Choosing N-representability conditions beyond P, Q and G: 9 electrons in 8 orbitals of H₃C···Cl···SiH₃ with Cl 2.47 Å from C and 2.36 Å from Si

The reacting complex H₃C···Cl···SiH₃, with Cl 2.47 Å from C and 2.36 Å from Si, in a straight line. Bond lengths in Å: C–H3, C–H5 1.08. We keep 9 electrons in 8 delocalized ROHF/cc-pVDZ orbitals of the doublet, named by their main parts, and freeze the other 34. Filled in the mean field: 1 = σ(C–H5) + σ(C–H3), 2 = σ(Cl–Si), 3 = σ(C–H5) − σ(C–H3), 4 = p(Cl). Half filled: 5 = sp(C). Empty: 6 = σ*(Cl–Si), 7 = σ*(C–H3) + σ*(C–H5), 8 = σ*(C–H3) − σ*(C–H5).

H = Σ h_pq E_pq + ½ Σ (pq|rs)(E_pq E_rs − δ_qr E_ps), where E_pq = a_p†a_q + b_p†b_q, and a and b annihilate up and down electrons. Our bounds are for this finite model, defined by these rounded integrals, with h_pq = h_qp, (pq|rs) = (qp|rs) = (rs|pq) and all others zero. Repulsion integrals under 12 were replaced by their mean field. All energies are in millihartree.
h11 = −3430, h22 = −2809, h33 = −3117, h44 = −2764, h55 = −2987, h66 = −1823, h77 = −2390, h88 = −2400, h12 = −42, h15 = −118, h17 = −307, h25 = 155, h26 = −367, h27 = −12, h34 = 37, h38 = 273, h56 = −189, h57 = −6
(11|11) = 589, (11|22) = 173, (11|33) = 524, (11|44) = 193, (11|55) = 459, (11|66) = 144, (11|77) = 549, (11|88) = 513, (22|22) = 515, (22|33) = 171, (22|44) = 419, (22|55) = 214, (22|66) = 365, (22|77) = 162, (22|88) = 169, (33|33) = 517, (33|44) = 194, (33|55) = 437, (33|66) = 143, (33|77) = 498, (33|88) = 513, (44|44) = 504, (44|55) = 238, (44|66) = 298, (44|77) = 182, (44|88) = 191, (55|55) = 553, (55|66) = 180, (55|77) = 433, (55|88) = 468, (66|66) = 347, (66|77) = 137, (66|88) = 143, (77|77) = 549, (77|88) = 505, (88|88) = 547
(12|12) = 12, (13|13) = 142, (15|15) = 52, (17|17) = 106, (18|18) = 50, (24|24) = 31, (25|25) = 15, (26|26) = 76, (35|35) = 22, (37|37) = 66, (38|38) = 111, (56|56) = 20, (57|57) = 27, (58|58) = 32, (78|78) = 100
(11|12) = 51, (11|17) = 88, (11|25) = −43, (11|26) = 22, (11|34) = −44, (11|38) = −25, (11|56) = 60, (22|12) = −41, (22|15) = 13, (22|25) = 37, (22|26) = 65, (22|34) = 30, (22|38) = −15, (22|56) = −20, (33|12) = 43, (33|17) = 40, (33|25) = −41, (33|26) = 22, (33|34) = −43, (33|38) = −34, (33|56) = 56, (44|12) = −29, (44|15) = 20, (44|25) = 12, (44|26) = 94, (44|34) = 39, (44|38) = −18, (55|12) = 22, (55|15) = 53, (55|17) = 93, (55|25) = −48, (55|26) = 31, (55|27) = 12, (55|34) = −24, (55|38) = −102, (55|56) = 70, (66|12) = −26, (66|25) = 30, (66|34) = 19, (66|38) = −14, (66|56) = −28, (77|12) = 49, (77|15) = −14, (77|17) = 72, (77|25) = −42, (77|26) = 19, (77|34) = −42, (77|38) = −12, (77|56) = 56, (88|12) = 41, (88|17) = 46, (88|25) = −44, (88|26) = 22, (88|34) = −42, (88|38) = −57, (88|56) = 62
(13|14) = −19, (13|18) = 29, (13|23) = 17, (13|37) = −56, (13|58) = −41, (13|78) = −105, (14|78) = 15, (15|38) = −29, (15|57) = 21, (17|27) = 15, (17|38) = −74, (17|56) = 18, (17|57) = −19, (18|35) = −17, (18|37) = −49, (18|78) = −40, (23|78) = −14, (24|46) = 13, (25|56) = −14, (26|56) = 14, (27|38) = −12, (35|58) = −16, (37|58) = 17, (37|78) = 60, (38|48) = −14, (38|56) = −18, (38|57) = 19, (58|78) = 28

How cheaply can we bound the energy E of the lowest doublet to within 1.5? The variational 2-RDM (two-electron reduced density matrix) lower bound, or bootstrap, is a semidefinite program. Its unknowns are the one- and two-body moments (expectation values), and it minimizes ⟨H⟩ under conditions that the true state meets. The moments that it finds, the minimizer, need not be those of any state. They can be taken real, and averaged over spin rotations and the changes of orbitals' signs that leave H unchanged. For an open shell, averaging over rotations makes the program smaller but the bound weaker. We start with the sum rules ⟨N⟩ = 9, ⟨E_pq N⟩ = 9⟨E_pq⟩ and ⟨S²⟩ = ¾, and with ⟨O†O⟩ ≥ 0 for every O that removes two electrons (the P condition), adds two (Q) or moves one (G). At each step we try further conditions, going on to larger ones, up to a limit, if none gains much. We shortlist them by their results, and from that list keep the cheapest that meets the target, or else the cheapest that gains at least half as much as the best.

For orbital 1, say, α1 = a1†a1, β1 = b1†b1, α1′ = 1 − α1, n1 = E11, m1 = 2 − n1, q1 = n1 − 1, S1 is its spin, and z1, s1 and d1 project on zero, single and double occupation. A configuration lists the number of electrons in each orbital. The upper bound comes from a truncated configuration-interaction (CI) trial state, here CISDT (up to three electrons moved from 22221000), at −16207.14. Its main configurations, with their weights rounded down, are 22221000 97.1%, 12121011 0.55%, 20221200 0.46%, 22021002 0.44%, 02221020 0.27%, 21221100 0.24%. We build several such states with the help of full CI, which is affordable here, and pick one with a small error. Full CI also guides the search, by showing how much is left to gain. Numbers are computed in floating point unless they are called proved. Proved bounds are rounded outwards. Unproved energies and gains can be off by 1 in their last digit, as we round them so that they add up. Working uses the printed numbers, an expectation value given without working uses the unrounded moments, and a 0 may be a small number rounded.

Step 1. P, Q and G give −16216.06, which leaves a gap of 8.92. We show a few of the moments, rounded, in units of 10⁻⁴. We mostly pick ones that differ a lot from the trial state's, or that a test below depends on.
moment | meaning | trial state | minimizer
m1n6 | holes in orbital 1 times electrons in σ*(Cl–Si) | 4 | 143
m1n7 | holes in orbital 1 times electrons in orbital 7 | 186 | 312
m2n7 | holes in σ(Cl–Si) times electrons in orbital 7 | 5 | 143
m3n7 | holes in orbital 3 times electrons in orbital 7 | 125 | 223
n6n7 | electrons in σ*(Cl–Si) times electrons in orbital 7 | 4 | 158
E71² | a pair from orbital 1 to orbital 7 | −1040 | −1261
E51E83 | electrons from orbital 1 to sp(C) and from orbital 3 to orbital 8 | 271 | 626
Against the trial state, the minimizer changes the terms of H that move no electrons by +12.0. Among the others, it saves most on moving two electrons from orbitals 1 and 3 to sp(C) and orbital 8 (−2.8), then a pair from orbital 1 to orbital 7 (−2.3), then an electron from orbital 1 to orbital 7 (−2.3).

Erdahl's T1 condition is ⟨O†O + OO†⟩ ≥ 0 for any sum O of products of three annihilators. The three-body terms cancel. T2 is like T1, but for products of a creator followed by two annihilators. The negative eigenvalues of the whole T1 matrix, over spin orbitals, add up to −1687 in those units, with most weight on products of the orbitals 137 (7%), 157 (6%), 358 (6%) and 357 (5%). Those of T2 add up to −8096, led by 3†17 (3%), 8†17 (3%), 5†17 (2%) and 7†38 (2%).

To find the numbered tests, we scan thousands of simple inequalities at the minimizer, and pick a few that it breaks, favouring short ones with a large estimated gain. For contrast, we sometimes add one that it meets.

(1) This tests the amplitude for moving two electrons from orbitals 3 and 7 to orbitals 1 and 8 with the T1 operators u = b1a3a7, v = a1b1a8 and w = b5a7a8, writing (u,v) for ⟨u†v + vu†⟩.
(u,u) = ⟨β1α3α7 + β1′α3′α7′⟩ = ⟨½ n7 + ¼ m1m3 − ¼ m1n7 − ¼ m3n7 − ⅓ S1·S3 − ⅓ S1·S7 + ⅓ S3·S7⟩ = ½(210) + ¼(175) − ¼(312) − ¼(223) − ⅓(−58) − ⅓(−6) + ⅓(6) ≈ 38
(v,v) = ⟨α1β1α8 + α1′β1′α8′⟩ = ⟨½ n8 + z1 − ½ m1n8⟩ = ½(247) + 62 − ½(169) = 101
(w,w) = ⟨β5α7α8 + β5′α7′α8′⟩ = ⟨½ − ½ q5 − ¼ n7 − ¼ n8 + ¼ q5n7 + ¼ q5n8 + ¼ n7n8 − ⅓ S5·S7 − ⅓ S5·S8 + ⅓ S7·S8⟩ = 5000 − ½(−14) − ¼(210) − ¼(247) + ¼(−6) + ¼(−13) + ¼(180) − ⅓(0) − ⅓(1) + ⅓(−52) ≈ 4915
(u,v) = ⟨−a1†a8†a7a3⟩ = ⟨−⅙ E13E87 + ⅙ E83E17⟩ = −⅙(238) + ⅙(−151) ≈ −65
(u,w) = ⟨−a8†b5†b1a3⟩ = ⟨−⅓ E51E83 − ⅙ E81E53⟩ = −⅓(626) − ⅙(262) ≈ −252
(v,w) = ⟨−a7†b5†b1a1⟩ = ⟨−½ E51E71⟩ = −½(213) = −106.5
For O = 16u + 10v + w, (O,O) = 256(38) + 100(101) + 4915 + 320(−65) + 32(−252) + 20(−106.5) = −6251, which is impossible. The trial state gives 3949.

T2′ extends T2 by letting each of its two squares add its own single annihilators, on any of the same orbitals, to O. Three sets in braces give the orbitals for each of O's three factors. Doublet or quartet limits O to that spin. We can ask that a few orbitals have a positive reduced density matrix, with only the electron numbers and spins that the other orbitals can complete. Its higher moments are new unknowns, shared with any other condition on those orbitals. Three-positivity is ⟨O†O⟩ ≥ 0 for every O with terms of degree one and three, with the three-body moments as new unknowns.
A condition's cost is its number of Lagrange multipliers: one for an equation or inequality, and r(r + 1)/2 for each spin block with r rows, which makes 6304 for P, Q and G. Its least eigenvalue is that of its matrix at the current minimizer, in the moments' units, with a row for each distinct product of operators. Its gain is the rise in the bound when we add it and solve again. A density matrix has a row for each allowed state. Higher moments are chosen to make the least eigenvalue as large as possible, even where kept conditions share them.
To search for good orbitals for a type of condition, we estimate the gains of many choices, solve with up to three of the most promising, and list the best. Other candidates may just take the orbitals of a numbered test. In all we solve with 11 conditions, and list 6.
condition | cost | least eigenvalue | gain
density matrix of {1,3,7} | 105 | −1.5 | 0.55
T1 on {1,5}{7,8}{1,3,7} | 246 | −42 | 2.19
doublet T1 on {3,8}{1,5,8}{1,3,7,8} | 378 | −53 | 3.41
doublet T2 on {1,3,7,8}†{5}{1,5,7,8} | 406 | −44 | 0.74
T2′ on {3,7,8}†{1,7}{5,7,8} | 1066 | −32 | 1.22
three-positivity on {1,3,7} | 1094 | −12 | 0.46
We keep T1 on {1,5}{7,8}{1,3,7}, and the gap falls to 6.73.

Step 2.
moment | meaning | trial state | minimizer
z1 | orbital 1 empty | 33 | 54
m1n6 | holes in orbital 1 times electrons in σ*(Cl–Si) | 4 | 161
m3n8 | holes in orbital 3 times electrons in orbital 8 | 264 | 403
n6n8 | electrons in σ*(Cl–Si) times electrons in orbital 8 | 5 | 151
E71 | an electron from orbital 1 to orbital 7 | 3 | 21

The negative eigenvalues of T1 add up to −1357, led by 256 (6%), 157 (5%), 358 (5%) and 338 (4%). Those of T2 add up to −6539, led by 3†17 (3%), 6†56 (2%), 5†17 (2%) and 7†38 (2%).

(2) W = 5 S1·S3 − 3 S1·S8 vanishes unless orbital 1 has an unpaired electron. If only orbital 3 has one too, W ≥ −15/4, and if only 8 has, W ≥ −¾. If both have, W is ½ in the quartet and −4 or 3 in the doublets. So W ≥ −4 s1.
⟨4 s1 + 5 S1·S3 − 3 S1·S8⟩ = 4(56) + 5(−58) − 3(10) = −96, which is impossible. The trial state gives 71. Mixing in 96/167 ≈ 57% of the trial state would repair it, so alone it can close at most that much of the gap.

(3) X = m3 − n8, or 2 less the electrons in orbitals 3 and 8, takes integer values, so X² ≥ X.
⟨X⟩ = ⟨m3 − n8⟩ = 277 − 239 = 38
⟨X²⟩ = ⟨m3 + n8 + 2 z3 + 2 d8 − 2 m3n8⟩ = 277 + 239 + 2(78) + 2(77) − 2(403) = 20
⟨½X(X − 1)⟩ = ½(20) − ½(38) = −9, which is impossible. The trial state gives 34. So alone it can close at most 9/43 ≈ 21% of the gap.

(4) This tests the amplitude for moving a pair from orbital 3 to orbital 7 with the T1 operators u = a3b3a8 and v = a7b7a8.
(u,u) = ⟨α3β3α8 + α3′β3′α8′⟩ = ⟨½ n8 + z3 − ½ m3n8⟩ = ½(239) + 78 − ½(403) = −4, which is already impossible
(v,v) = ⟨α7β7α8 + α7′β7′α8′⟩ = ⟨1 − n7 − ½ n8 + d7 + ½ n7n8⟩ = 10000 − 195 − ½(239) + 60 + ½(140) = 9815.5
(u,v) = ⟨a7†b7†b3a3⟩ = ⟨½ E73²⟩ = ½(−886) = −443
For O = 20u + v, (O,O) = 400(−4) + 9815.5 + 40(−443) = −9504.5, which is impossible. The trial state gives 2639.

We solve with 16 conditions, and list 11.
condition | cost | least eigenvalue | gain
(2) alone | 1 | – | 0.20
(3) alone | 1 | – | 0.02
T1 on {8}{3,7}{3,7} | 11 | −23 | 0.42
density matrix of {3,8} | 15 | −1.1 | 0.02
density matrix of {1,3,8} | 105 | −1.4 | 0.49
doublet T1 on {3,8}{1,5,8}{1,3,7,8} | 378 | −23 | 1.55
density matrix of {1,3,7,8} | 944 | −0.64 | 1.55
three-positivity on {3,7,8} | 1094 | −12 | 0.51
doublet T2 on {1,3,5,7}†{1,7}{1,3,7,8} | 1176 | −24 | 1.14
T2′ on {3,5,7}†{1,7}{1,3,7,8} | 1201 | −23 | 1.07
doublet T1 on {1,3,7,8}{1,3,7,8}{1,4,5,8} | 1275 | −33 | 2.45
We keep doublet T1 on {3,8}{1,5,8}{1,3,7,8}, and the gap falls to 5.18.

Step 3.
moment | meaning | trial state | minimizer
m1n7 | holes in orbital 1 times electrons in orbital 7 | 186 | 251
m3n6 | holes in orbital 3 times electrons in σ*(Cl–Si) | 5 | 183
n6n7 | electrons in σ*(Cl–Si) times electrons in orbital 7 | 4 | 190
E73² | a pair from orbital 3 to orbital 7 | −787 | −885
E83² | a pair from orbital 3 to orbital 8 | −1319 | −1458

The negative eigenvalues of T1 add up to −1215, led by 256 (5%), 268 (5%), 157 (4%) and 358 (3%). Those of T2 add up to −6004, led by 3†17 (2%), 6†56 (2%), 8†38 (2%) and 7†38 (2%).

(5) This tests the amplitude for moving a pair from orbital 3 to orbital 7 with the T1 operators u = a1a7b7 and v = a1a3b3.
(u,u) = ⟨α1α7β7 + α1′α7′β7′⟩ = ⟨½ m1 + d7 − ½ m1n7⟩ = ½(157) + 58 − ½(251) = 11
(v,v) = ⟨α1α3β3 + α1′α3′β3′⟩ = ⟨1 − ½ m1 − m3 + z3 + ½ m1m3⟩ = 10000 − ½(157) − 268 + 90 + ½(135) = 9811
(u,v) = ⟨a7†b7†b3a3⟩ = ⟨½ E73²⟩ = ½(−885) = −442.5
For O = 20u + v, (O,O) = 400(11) + 9811 + 40(−442.5) = −3489, which is impossible. The trial state gives 4565.

Braces limit O to some orbitals.
We solve with 20 conditions, and list 11.
condition | cost | least eigenvalue | gain
T1 on {1,3,7} | 37 | −9.4 | 0.07
density matrix of {2,5,6} | 105 | −2.2 | 0.29
density matrix of {1,3,5,7} | 944 | −0.34 | 0.75
doublet T2 on {1,2,6,7}†{5,6}{1,2,5} | 990 | −32 | 0.27
three-positivity on {2,5,6} | 1094 | −20 | 0.29
doublet T1 on {1,3,7,8}{1,3,7,8}{1,4,5,8} | 1275 | −17 | 0.90
doublet T1 on {1,3,7,8}{1,3,7,8}{3,4,5,7} | 1275 | −16 | 0.88
T2′ on {1,2,5,6,7}†{5,6}{2,5,6} | 1395 | −35 | 0.52
T1 on {1,2,3,5,7,8} | 2695 | −23 | 1.54
T2′ on {1,3,7,8}†{1,5,7}{1,3,5,7} | 2785 | −18 | 0.52
T2′ on {1,2,5,6} | 2928 | −62 | 0.59
We keep doublet T1 on {1,3,7,8}{1,3,7,8}{1,4,5,8}, and the gap falls to 4.28.

Step 4.
moment | meaning | trial state | minimizer
m1n6 | holes in orbital 1 times electrons in σ*(Cl–Si) | 4 | 199
m2n6 | holes in σ(Cl–Si) times electrons in σ*(Cl–Si) | 223 | 302
n6n8 | electrons in σ*(Cl–Si) times electrons in orbital 8 | 5 | 179
E62² | a pair from σ(Cl–Si) to σ*(Cl–Si) | −1354 | −1553
E65n6 | an electron from sp(C) to σ*(Cl–Si), times electrons in σ*(Cl–Si) | −14 | 1
Against the trial state, the minimizer changes the terms of H that move no electrons by +7.6. Among the others, it saves most on moving a pair from σ(Cl–Si) to σ*(Cl–Si) (−1.5), then an electron from orbital 1 to orbital 7 (−1.1), then a pair from orbital 3 to orbital 8 (−1.0).

The negative eigenvalues of T1 add up to −1022, led by 238 (6%), 256 (6%), 167 (5%) and 268 (5%). Those of T2 add up to −4800, led by 2†16 (2%), 8†38 (2%), 2†25 (2%) and 5†26 (2%).

(6) This tests the amplitude for moving an electron from σ(Cl–Si) to σ*(Cl–Si) with the T1 operators u = a2a6b6, v = a2b5a6 and w = a2b2a5.
(u,u) = ⟨α2α6β6 + α2′α6′β6′⟩ = ⟨½ m2 + d6 − ½ m2n6⟩ = 5
(v,v) = ⟨α2β5α6 + α2′β5′α6′⟩ = ⟨¼ m2 + ¼ n6 − ¼ m2q5 − ¼ m2n6 + ¼ q5n6 − ⅓ S2·S5 + ⅓ S2·S6 − ⅓ S5·S6⟩ = 19
(w,w) = ⟨α2β2α5 + α2′β2′α5′⟩ = ⟨½ − ½ m2 + ½ q5 + z2 − ½ m2q5⟩ = 4977
(u,v) = ⟨b6†b5α2′ − b6†b5α6⟩ = ⟨−½ E65n6 + ⅓ E65m2 − ⅙ E62E25⟩ = −5
(u,w) = ⟨−a6†b6†b2a5⟩ = ⟨−½ E62E65⟩ = 127
(v,w) = ⟨a6†b5†b2a5⟩ = ⟨⅙ E62 + ⅙ E62q5 + ⅓ E52E65⟩ = 257
For O = 13u + 11v − w, (O,O) = 169(5) + 121(19) + 4977 + 286(−5) − 26(127) − 22(257) = −2265, which is impossible. The trial state gives 1139. So alone it can close at most 2265/3404 ≈ 67% of the gap.

We solve with 10 conditions, and list 7.
condition | cost | least eigenvalue | gain
(6) alone | 1 | – | 0.06
doublet T1 on {5,6}{2,5,6}{1,2,3,6,8} | 528 | −24 | 0.31
T2′ on {1,2,5,6}†{5,6}{1,2,5,6} | 1806 | −37 | 0.50
doublet T2 on {1,2,5,6,7}†{1,2,5}{2,5,6} | 2485 | −43 | 0.35
T1 on {2,5,6,7,8}{3,5,6,7,8}{1,2,3,6,7,8} | 6090 | −34 | 1.17
T1 on {1,2,3,5,6,7,8} | 6958 | −35 | 1.42
T2′ on {1,2,5,6,7}†{1,2,5,6}{1,2,5,7} | 9150 | −72 | 0.73
We keep T1 on {2,5,6,7,8}{3,5,6,7,8}{1,2,3,6,7,8}, and the gap falls to 3.11.

Step 5.
moment | meaning | trial state | minimizer
m2m3 | holes in σ(Cl–Si) times holes in orbital 3 | 2 | 85
m3n6 | holes in orbital 3 times electrons in σ*(Cl–Si) | 5 | 116
n6n7 | electrons in σ*(Cl–Si) times electrons in orbital 7 | 4 | 100
E62² | a pair from σ(Cl–Si) to σ*(Cl–Si) | −1354 | −1474
E83² | a pair from orbital 3 to orbital 8 | −1319 | −1418

The negative eigenvalues of T1 add up to −109, led by 138 (11%), 348 (6%), 178 (5%) and 157 (5%). Those of T2 add up to −1103, led by 8†38 (4%), 2†26 (3%), 3†38 (2%) and 3†35 (2%).

(7) Let T = S1 + S3 + S4, the spin of orbitals 1, 3 and 4, and X = s3 − s1 − s4. If just 3 is singly occupied, X = 1 and a spin is left over, so T² ≥ ¾. Otherwise X ≤ 0. So T² ≥ ¾X.
⟨T² − ¾X⟩ = ⟨(3/2) s1 + (3/2) s4 + 2 S1·S3 + 2 S1·S4 + 2 S3·S4⟩ = (3/2)(73) + (3/2)(11) + 2(−48) + 2(1) + 2(−7) = 18, so it holds. The trial state gives 31.

We solve with 11 conditions, and list 8.
condition | cost | least eigenvalue | gain
density matrix of {2,5,6,7} | 944 | −0.33 | 0.28
doublet T1 on {1,5,7}{1,3,7,8}{2,3,5,7,8} | 1711 | −2.8 | 0.13
three-positivity on {2,5,6,7} | 5732 | −13 | 0.25
T1 on {1,2,3,5,6,7,8} | 6958 | −3.6 | 0.25
T2′ on {1,3,5,7,8}†{1,3,7,8}{1,5,7,8} | 9150 | −14 | 0.68
doublet T1 | 14196 | −5.7 | 0.49
all of T1 | 15792 | −5.7 | 0.51
T2′ on {1,2,3,5,6,7,8}†{3,5,7,8}{1,3,5,7,8} | 19138 | −16 | 0.95
We keep T2′ on {1,3,5,7,8}†{1,3,7,8}{1,5,7,8}, and the gap falls to 2.43.

Step 6.
moment | meaning | trial state | minimizer
m2n7 | holes in σ(Cl–Si) times electrons in orbital 7 | 5 | 86
m3n6 | holes in orbital 3 times electrons in σ*(Cl–Si) | 5 | 89
n6n7 | electrons in σ*(Cl–Si) times electrons in orbital 7 | 4 | 94
E62² | a pair from σ(Cl–Si) to σ*(Cl–Si) | −1354 | −1476
E71E83 | electrons from orbital 1 to orbital 7 and from orbital 3 to orbital 8 | 949 | 986

The negative eigenvalues of T1 add up to −67, led by 157 (8%), 358 (7%), 137 (6%) and 138 (4%). Those of T2 add up to −883, led by 5†26 (4%), 6†56 (4%), 2†26 (3%) and 6†26 (3%).

We solve with 8 conditions, and list 7.
condition | cost | least eigenvalue | gain
three-positivity on {1,2,5,6} | 5732 | −30 | 0.26
doublet T1 | 14196 | −4.8 | 0.30
all of T1 | 15792 | −4.8 | 0.30
T2′ on {1,2,3,5,6,7,8}†{3,5,7,8}{1,3,5,7,8} | 19138 | −6.8 | 0.27
T2′ on {1,2,5,6,8}†{2,5,6,7,8}{1,2,5,6,7,8} | 20428 | −35 | 0.35
three-positivity on {1,2,5,6,7} | 21330 | −34 | 0.55
T2′ on {1,2,3,5,6,7,8}†{1,2,3,5,6}{3,5,6,7,8} | 54362 | −44 | 0.80
We keep three-positivity on {1,2,5,6,7}, and the gap falls to 1.88.

Step 7.
moment | meaning | trial state | minimizer
m2n8 | holes in σ(Cl–Si) times electrons in orbital 8 | 2 | 64
m3n6 | holes in orbital 3 times electrons in σ*(Cl–Si) | 5 | 73
n6n8 | electrons in σ*(Cl–Si) times electrons in orbital 8 | 5 | 80
E62² | a pair from σ(Cl–Si) to σ*(Cl–Si) | −1354 | −1435
E71E83 | electrons from orbital 1 to orbital 7 and from orbital 3 to orbital 8 | 949 | 989
Against the trial state, the minimizer changes the terms of H that move no electrons by +3.95. Among the others, it saves most on moving two electrons from orbitals 1 and 3 to orbitals 7 and 8 (−0.71), then a pair from σ(Cl–Si) to σ*(Cl–Si) (−0.62), then two electrons from orbital 3 and p(Cl) to orbital 8 (−0.50).

The negative eigenvalues of T2 add up to −429, led by 8†38 (5%), 6†56 (3%), 3†38 (3%) and 3†48 (2%).

We solve with 5 conditions, and list 4.
condition | cost | least eigenvalue | gain
density matrix of {2,4,5,6} | 944 | −0.04 | 0.05
T2′ on {1,3,4,5,7,8}†{3,7,8}{1,3,4,5,8} | 16824 | −6.6 | 0.14
doublet T2 on {1,2,3,4,5,7,8}†{1,3,5,7,8}{1,2,3,4,5,7,8} | 49770 | −6.4 | 0.33
T2′ on {1,2,3,5,6,7,8}†{1,2,3,5,6}{3,5,6,7,8} | 54362 | −12 | 0.29
We keep doublet T2 on {1,2,3,4,5,7,8}†{1,3,5,7,8}{1,2,3,4,5,7,8}, and the gap falls to 1.55.

Step 8. The unit is now 10⁻⁵.
moment | meaning | trial state | minimizer
m2n8 | holes in σ(Cl–Si) times electrons in orbital 8 | 21 | 190
m3n6 | holes in orbital 3 times electrons in σ*(Cl–Si) | 47 | 256
n6n8 | electrons in σ*(Cl–Si) times electrons in orbital 8 | 46 | 299
E62² | a pair from σ(Cl–Si) to σ*(Cl–Si) | −13536 | −14332
E71E83 | electrons from orbital 1 to orbital 7 and from orbital 3 to orbital 8 | 9486 | 9806

The negative eigenvalues of T2 add up to −973, led by 6†56 (10%), 5†26 (7%), 8†38 (4%) and 8†58 (3%).

(8) Let T = S4 + S6, the spin of p(Cl) and σ*(Cl–Si), and R = S − T. They must couple to spin ½, so T·S = ½(S² + T² − R²) is 0 if T² = 0, and otherwise has these ranges: T² = ¾, −¼ to ¾; T² = 2, −½ to 1. So T² − T·S ≥ 0.
⟨T·R⟩ = ⟨S1·S4 + S2·S4 + S3·S4 + S4·S5 + S4·S7 + S4·S8 + S1·S6 + S2·S6 + S3·S6 + S5·S6 + S6·S7 + S6·S8⟩ = 3 + 2 + (−32) + (−8) + 0 + 0 + (−3) + 54 + 17 + (−95) + 2 + 36 = −24
With T·S = T² + T·R, ⟨T² − T·S⟩ = ⟨−T·R⟩ = 24, so it holds. The trial state gives 40.

We solve with 5 conditions, and list 4.
condition | cost | least eigenvalue | gain
(8) for every choice of orbitals | 28 | – | 0.00
density matrix of {2,4,5,6} | 944 | −0.30 | 0.04
three-positivity on {1,2,4,5,6} | 21330 | −8.6 | 0.05
doublet T2 on {1,3,4,5,6,7,8}†{1,3,5,6}{2,3,4,5,6,7,8} | 54285 | −15 | 0.01
We keep three-positivity on {1,2,4,5,6}, and the gap falls to 1.50.

These eight additions cost 109569, and meet the target, to these digits. Leaving out each addition in turn would lose 0.00, 0.00, 0.01, 0.04, 0.11, 0.22, 0.32 and 0.05. For comparison, P, Q and G would leave 2.60 with all of T1 at a cost of 15792, or 0.69 with all of T2′ at a cost of 164856.

For the member of the multiplet with Sz = S, which S₊ annihilates, instead of the average over rotations, P, Q and G alone would cost 18200 and leave an energy gap of 4.84.

For the conditions that we kept, the Lagrange multipliers write H as a constant plus terms with nonnegative expectation values (a sum-of-squares certificate, too long to print). Rounding them and the trial state, checking in exact arithmetic and rounding the result outwards proves −16208.65 ≤ E ≤ −16207.13. Strictly, that window is slightly wider than the target.
Evaluating the certificate in the trial state shows where the remaining gap is, rounded so as to add up: 0.05 in P, 0.03 in Q, 0.58 in G, 0.02 in doublet T1 on {1,3,7,8}{1,3,7,8}{1,4,5,8}, 0.06 in T1 on {2,5,6,7,8}{3,5,6,7,8}{1,2,3,6,7,8}, 0.14 in T2′ on {1,3,5,7,8}†{1,3,7,8}{1,5,7,8}, 0.18 in three-positivity on {1,2,5,6,7}, 0.35 in doublet T2 on {1,2,3,4,5,7,8}†{1,3,5,7,8}{1,2,3,4,5,7,8} and 0.09 in three-positivity on {1,2,4,5,6}. The other conditions have under 0.01 each. Full CI gives −16207.65, so 0.51 of the gap is the trial state's own error.